Building the Kantorovich potential of three electrons on 6 sites of a square lattice

A finite lattice model has three electrons, at most one per site. The sites are A (0,0), B (1,0), C (0,1), D (1,1), E (0,2), F (1,2):

  A B
  C D
  E F

The softened Coulomb pair energy 240/(r + 2) is rounded to w = 80, 70, 60, 57 at squared distances r² = 1, 2, 4, 5. The mean occupations are ρ = A 0.25, B 0.3, C 0.95, D 0.9, E 0.25, F 0.35. A plan is a mixture of configurations (lists of occupied sites) with these means, and V is the least mean repulsion of any plan. No quantum state with these occupations has less.

The pair energies are
   B  C  D  E  F
A 80 80 70 60 57
B    70 80 57 60
C       80 80 70
D          70 80
E             80

Given any potential u on the sites, call a configuration's repulsion minus its sum of u its net energy. If c is the lowest of the 20 net energies, averaging gives V ≥ c + Σ u_i ρ_i. Start from the Hartree potential Σ_{j≠i} w_ij ρ_j, rounded: u = A 198, B 194, C 158, D 163, E 199, F 191. The lowest is ABE, with c = 197 − 198 − 194 − 199 = −394, so V ≥ −394 + 521.1 = 127.1.

If every lowest configuration has at most k electrons in a set S, but ρ(S) > k, raising u on S by δ gains δ(ρ(S) − k), until a fuller configuration ties. Each step scans many sets for an S with a large gain. It lists the configurations that are lowest, then one that ties with them soonest and its present net energy.
1. S = CD has ρ = 1.85 but gets none from ABE. ADE has 1 there, at 200 − 198 − 163 − 199 = −360, so δ = 34. Now u = (198, 194, 192, 197, 199, 191), c = −394, V ≥ 190.
2. S = CD has ρ = 1.85 but gets at most 1 from ABE, ADE. CDE has 2 there, at 230 − 192 − 197 − 199 = −358, so δ = 36. Now u = (198, 194, 228, 233, 199, 191), c = −430, V ≥ 220.6.
3. S = BF has ρ = 0.65 but gets none from ADE, CDE. BCD has 1 there, at 230 − 194 − 228 − 233 = −425, so δ = 5. Now u = (198, 199, 228, 233, 199, 196), c = −430, V ≥ 223.85.
4. S = F has ρ = 0.35 but gets none from ADE, BCD, CDE. CDF has 1 there, at 230 − 228 − 233 − 196 = −427, so δ = 3. Now u = (198, 199, 228, 233, 199, 199), c = −430, V ≥ 224.9.
5. S = ABCEF has ρ = 2.1 but gets 2 from ADE, BCD, CDE, CDF. BCF has 3 there, at 200 − 199 − 228 − 199 = −426, so δ = 4. Now u = (202, 203, 232, 233, 203, 203), c = −438, V ≥ 225.3.
6. S = AC has ρ = 1.2 but gets 1 from ADE, BCD, BCF, CDE, CDF. ACD has 2 there, at 230 − 202 − 232 − 233 = −437, so δ = 1. Now u = (203, 203, 233, 233, 203, 203), c = −439, V ≥ 225.5.

The lowest configurations can now be mixed into ρ, and such a plan attains the bound:
probability | configuration | repulsion | sum of u
0.25 | CDF | 80 + 70 + 80 = 230 | 669
0.2 | ACD | 80 + 70 + 80 = 230 | 669
0.2 | BCD | 70 + 80 + 80 = 230 | 669
0.2 | CDE | 80 + 80 + 70 = 230 | 669
0.1 | BCF | 70 + 60 + 70 = 200 | 639
0.05 | ADE | 70 + 60 + 70 = 200 | 639
Hence V = 0.25·230 + 0.2·230 + 0.2·230 + 0.2·230 + 0.1·200 + 0.05·200 = 225.5, which is 34.74 below the mean field, Σ_{i<j} w_ij ρ_i ρ_j ≈ 260.24. Relative to that 34.74, the gap was 283% initially, 102% after step 1, 4.7% after step 3 and 0.58% after step 5.

Since c doesn't depend on ρ, the same u is a tangent bound for every other density:
charge moved | tangent bound | exact | an optimal plan
0.1 from E to B | 225.5 + 0.1·0 = 225.5 | 225.5 | 0.3 BCD + 0.25 CDF + 0.2 ACD + 0.1 BCF + 0.1 CDE + 0.05 ADE
0.15 from D to A | 225.5 − 0.15·30 = 221 | 221 | 0.35 ACD + 0.25 BCF + 0.2 CDE + 0.1 CDF + 0.05 ADE + 0.05 BCD
0.3 from B to E | 225.5 + 0.3·0 = 225.5 | 226.2 | 0.5 CDE + 0.25 CDF + 0.1 ACD + 0.1 ACF + 0.05 ADE
0.45 from D to E | 225.5 − 0.45·30 = 212 | 216.15 | 0.45 CDE + 0.2 ACF + 0.2 BCE + 0.1 BCF + 0.05 AEF